The Lipkin–Meshkov–Glick model with 80 fermions: bounds from sums of squares

80 fermions occupy two 80-fold levels a distance 100 apart, in the multiplet of largest quasi-spin. They have the pair-scattering term −(S₊² + S₋²)/2, an exchange term 2 (S_x² + S_y²) and a one-body mixing −4 S_x. On the 81 states of S = 40, with [S_x, S_y] = iS_z,
H = S_x² + 3 S_y² − 4 S_x + 100 S_z.
Bound the lowest eigenvalue E.

Bounds are rounded outwards (lower ones down, upper ones up). Gaps and percentages come from the printed numbers, unless stated otherwise.

A coherent state along the unit vector n has ⟨S_x²⟩ = 1580 n_x² + 20, so ⟨H⟩ = 1580 n_x² + 4740 n_y² − 160 n_x + 4000 n_z + 80. At n = (0.02, 0, −√0.9996), E ≤ −3921.76. At the unrounded minimum the curvatures of ⟨H⟩/S are 178.99 and 337.02, so harmonic fluctuations would lower its −3921.788 by (√337.02 − √178.99)²/4, to −3927.987 (uncertified). With m the projection on the unrounded best n, the states m = 39 and 38 lie 258 and 512 above m = 40, and |⟨40|H|38⟩| ≈ 56.2. Mixing m ≥ 38 gives E ≤ −3927.889, m ≥ 36 gives E ≤ −3928.103 and m ≥ 32 gives E ≤ −3928.110.

Berezin–Lieb. H is an integral over coherent-state projectors, which resolve the identity, of a function found by S_x → 41 n_x and S_x² → 41·41.5 n_x² − 20.5. So E is at least that function's minimum on the sphere. The function is 1701.5 n_x² + 5104.5 n_y² − 164 n_x + 4100 n_z − 82. Adding 2041.8 (n² − 1) and completing squares, E ≥ −82 − 2041.8 − 82²/3743.3 − 2050²/2041.8 ≥ −4183.83.

Real squares. Adding 1.23 times the Casimir S_x² + S_y² + S_z² = 1640 gives H + 2017.2 = 2.23 S_x² + 4.23 S_y² + 1.23 S_z² − 4 S_x + 100 S_z. Completing each square, E ≥ −2017.2 − 2²/2.23 − 50²/1.23 ≥ −4051.52. Equality would need the sharp values S_x ≈ 0.897, S_y = 0 and S_z ≈ −40.7, against ΔS_x ΔS_y ≥ |⟨S_z⟩|/2 ≈ 20.35.

Complex squares are positive too, and bring in the commutators:
A = 2.213 S_x − 3.053 iS_y − 1.9815, A†A = 4.897369 S_x² + 9.320809 S_y² − 8.770119 S_x + 6.756289 S_z + 3.92634225,
B = 1.213 S_z − 0.037 iS_y + 48.4735, B†B = 0.001369 S_y² + 1.471369 S_z² − 0.044881 S_x + 117.596711 S_z + 2349.68020225.
With 1.213 times the Casimir,
H + 1989.32 = 2.213 S_x² + 4.213 S_y² + 1.213 S_z² − 4 S_x + 100 S_z = A†A/2.213 + B†B/1.213 + r S_y² − 1.9815²/2.213 − 48.4735²/1.213,
where r = 4.213 − 3.053²/2.213 − 0.037²/1.213 ≈ 2.8×10⁻⁵ > 0. So E ≥ −1989.32 − 1.9815²/2.213 − 48.4735²/1.213 ≥ −3928.176.

Diagonalization gives E ≤ −3928.11035, which is about 6.32 below the best coherent state's −3921.788. Gaps are shares of that 6.32. The ground state's unrounded moments give ⟨A†A/2.213⟩ ≈ 0.00076, ⟨B†B/1.213⟩ ≈ 0.064 and ⟨r S_y²⟩ ≈ 0.00041. The harmonic estimate is too high by 2.0%. The best sums of squares of polynomials of degree d in the spin give these bounds, beside the (uncertified) moments of their dual solutions. Each row has its own certificate, which isn't printed, so d = 1 can beat the rounded squares above.
d | operators | E ≥ | gap | ⟨S_x²⟩ | ⟨S_y²⟩ | ⟨S_z²⟩ | ⟨S_x⟩ | ⟨S_z⟩ | time
1 | 4 | −3928.17559 | 1.0% | 28.37 | 14.48 | 1597.15 | 0.90 | −39.96 | 30 ms
2 | 9 | −3928.11036 | 0.00016% | 28.27 | 14.53 | 1597.19 | 0.90 | −39.96 | 60 ms
exact | – | −3928.11036 | – | 28.27 | 14.53 | 1597.19 | 0.90 | −39.96 | –

For other spins, with the linear terms multiplied by S/40, the energy, that scale and each method's gap are below. The row S = 40 uses the figures above, and the others unrounded ones.
S | E ≤ | scale | Berezin–Lieb | real squares | d = 1 | d = 2
10 | −231.70 | 1.59 | 4112% | 1925% | 4.1% | ≤0.01%
20 | −963.61 | 3.17 | 4067% | 1942% | 2.1% | ≤0.01%
40 | −3928.11 | 6.32 | 4046% | 1953% | 1.0% | 0.00016%
80 | −15859.76 | 12.6 | 4033% | 1956% | 0.52% | ≤0.01%